Casimir bounds for Ni₆ as a square bipyramid

All 6 sites are Ni²⁺ (s = 1). H = Σ J Sᵢ·Sⱼ over 12 bonds (model values, cm⁻¹):
J = 4 on 1–5, 1–6, 2–5, 2–6, 3–5, 3–6, 4–5, 4–6
J = −4 on 1–2, 1–4, 2–3, 3–4
Bound E₀, the lowest of its 729 energies, by splitting H into solvable pieces.

Bounds are rounded outwards (lower ones down, upper ones up). Gaps come from the printed bounds.

If H is a sum of pieces, E₀ is at least the sum of their lowest eigenvalues. S(A) sums the spins on the sites A, so S(A)² = Σ s(s+1) + 2Σ Sᵢ·Sⱼ. Two such spins of sizes a and b, coupled to c (written a ⊗ b → c), have S(A)·S(B) = [c(c+1) − a(a+1) − b(b+1)]/2. Images are under the 16 symmetries generated by (2 4), (5 6) and (1 2)(3 4).

Minimizing each bond, E₀ ≥ −4×4×1×1 − 8×4×1×(1 + 1) = −80. That would need S₅·S(1,2,3,4) = −4×2 = −8, below its minimum −5.

A star is a site with some of its neighbours. A linear program shares the couplings among stars:
  4 S₅·S(1,2,3,4) ≥ −4×1×(4 + 1) = −20; likewise S₆·S(1,2,3,4)
  −4 S₁·S₂ ≥ −4×1×1 = −4; likewise S₁·S₄, S₂·S₃ and S₃·S₄
So E₀ ≥ −2×20 − 4×4 = −56.

Any state's mean energy bounds E₀ from above. A collinear state with 5, 6 down satisfies every bond and gives −12×4 = −48. In a coupled state Sᵢ acts as gᵢS(A) (projection theorem), with g = 1 at first. Joining A to B adds the energy K times the product S(A)·S(B), where K = Σ J gᵢgⱼ over the bonds between them:
  Align S(1,2,3,4) to 4: g = 1/4, inner bonds −4×4×1 = −16.
  Align S(5,6) to 2: g = 1/2.
  S(1,2,3,4) with S(5,6), 4 ⊗ 2 → 2: product (6 − 20 − 6)/2 = −10, K = 8×4×(1/4)×(1/2) = 4, energy −40.
So E₀ ≤ −16 − 40 = −56, with S = 2.

method | certified E₀ | relative gap to −56.000
12 bonds | ≥ −80.000 | 43%
+ 66 stars | ≥ −56.000 | 0
SDP, ⟨O†O⟩ ≥ 0 for O linear in the spins (4 moments, <0.1 s) | ≥ −96.001 | 71%
SDP, O quadratic (24 moments, <0.1 s) | ≥ −56.0001 | <0.001%
collinear | ≤ −48.000 | 14%
coupled | ≤ −56.000 | 0

The bounds meet: E₀ = −56 cm⁻¹ exactly, and the coupled state minimizes every piece of the last split at once.